Entropy of the five-colouring problem on a three-dimensional net with coordination 6

The infinite net has sites A, B and C in each cell (x,y,z). The bonds are A–A(0,0,1), A–B, A–B(1,−1,0), A–C(0,0,−1), A–C(1,0,−1), B–B(0,0,1), B–C, B–C(0,1,0), C–C(0,0,1) and their translates, where a bare letter means cell 0. Each site has one of the colours a, b, c, d, e, and δᵢⱼ is 1 for equal colours and 0 otherwise. The Boltzmann weight has a factor (1 − δᵢⱼ) for each bond. Z sums these weights on a box of N sites with free boundaries. Bound p = lim (ln Z)/N, the entropy per site.

Bounds are rounded outwards (lower ones down, upper ones up). Gaps and percentages come from the printed numbers.

Label sublattices by z mod 2, and give the states a, b, c, d, e independent probabilities (1/2, 0, 0, 1/2, 0) on A₀, B₁ and C₀; (0, 1/3, 1/3, 0, 1/3) on A₁, B₀ and C₁, which breaks no exclusion. No state has an entropy above p, so p ≥ 0.8958.

Order the sites by z, then y, then x, then letter, and write the weight as a product of one factor W per site, which depends on that site and on a few earlier ones, its shield. Summing over the last site turns its W into a number R(shield), and so on backwards, so each site multiplies Z by between min R and max R. Moving a positive factor from some sites in one W to their translates in another leaves p unchanged, and can make R more even. Each site is numbered 0, and its shield 1, 2, … is the first k of its list, but always includes those before the semicolon, with which it interacts.
A: B(1,−1,0), C(1,0,−1), C(0,0,−1), A(0,0,−1); B(0,0,−1), C(0,1,−1), B(0,−1,0), C(−1,1,−1), A(−1,1,−1)
B: A, B(0,0,−1); C(0,1,−1), C(−1,1,−1), B(0,−1,0), C(0,0,−1), A(−1,1,−1), C(−1,0,0), B(0,1,−1)
C: B, B(0,−1,0), C(0,0,−1); C(−1,0,0), A, A(−1,0,0), B(1,−1,0), B(−1,0,0), C(1,0,−1)
Shield states are listed up to permuting the colours. States that break an exclusion within the shield cannot occur, and are left out.

With nothing moved, only the sites that interact with site 0 matter.
A: W = (1 − δ₀₁)(1 − δ₀₂)(1 − δ₀₃)(1 − δ₀₄), so R(aaaa) = 4, R(aabc) = R(abac) = R(abbc) = R(abca) = R(abcb) = R(abcc) = 2, R(abcd) = 1, and otherwise R = 3.
B: W = (1 − δ₀₁)(1 − δ₀₂), so R(aa) = 4, R(ab) = 3.
C: W = (1 − δ₀₁)(1 − δ₀₂)(1 − δ₀₃), so R(aaa) = 4, R(aab) = R(aba) = R(abb) = 3, R(abc) = 2.
Hence 1 × 3 × 2 ≤ e^(3p) ≤ 4 × 4 × 4, and 0.597 ≤ p ≤ 1.387.

At k = 3, move factors from 1,2 of A to 0,3 of B and 2,3 of C to 0,3 of B.
A: W = (1 − δ₀₁)(1 − δ₀₂)(1 − δ₀₃)(1 − δ₀₄) · (3/4)^δ₁₂, so R(aaab) = R(aaba) = R(aabb) = 3×3/4 = 9/4, R(aabc) = 2×3/4 = 3/2, R(abac) = R(abbc) = R(abca) = R(abcb) = R(abcc) = 2, R(abcd) = 1, and otherwise R = 3.
B: With the exclusion already obeyed on 2–3, W = (1 − δ₀₁)(1 − δ₀₂) · (4/3)^(2δ₀₃), so R(aab) = 16/9 + 3 = 43/9, R(aba) = 3, R(abc) = 16/9 + 2 = 34/9.
C: W = (1 − δ₀₁)(1 − δ₀₂)(1 − δ₀₃) · (3/4)^δ₂₃, so R(aaa) = R(aab) = R(aba) = 4×3/4 = 3, R(abb) = 3×3/4 = 9/4, R(abc) = 2.
Hence 1 × 3 × 2 ≤ e^(3p) ≤ 3 × 43/9 × 3, and 0.597 ≤ p ≤ 1.254.

Next, arbitrary moved factors are optimized for each side separately, the lower one by a local search. The upper bound is then the Markov entropy decomposition, which replaces the entropy per site by that of a site given its shield. Gaps are relative to Δ ≈ 0.987, the midpoint of the best bounds.
k | shield states | p ≥ | p ≤ | gap/Δ | time
2 | 22 | 0.597 | 1.387 | 80% | 0.09 s
3 | 23 | 0.597 | 1.254 | 67% | 0.08 s
4 | 40 | 0.597 | 1.195 | 61% | 0.09 s
5 | 91 | 0.597 | 1.153 | 56% | 0.1 s
6 | 238 | 0.710 | 1.112 | 41% | 0.2 s
7 | 932 | 0.842 | 1.080 | 24% | 0.3 s
8 | 3,993 | 0.852 | 1.080 | 23% | 1 s
9 | 15,343 | 0.865 | 1.078 | 22% | 5 s

Adding B(0,−1,0) for A, A(−1,1,−1) for B and B(1,−1,0) for C at k = 7 divides the gap by 1.7, while adding C(−1,1,−1) for A, C(−1,0,0) for B and B(−1,0,0) for C at k = 8 removes 4.2% of it. No lower bound in the table beats the product state's, so the result is 0.8958 ≤ p ≤ 1.078. The Bethe approximation, 0.9794, is not excluded by the bounds. At k = 6, the upper bound is 1.387 with nothing moved, no better with one-site factors, 1.136 with pairs, 1.114 with triples and 1.112 with four-site factors, as with all factors.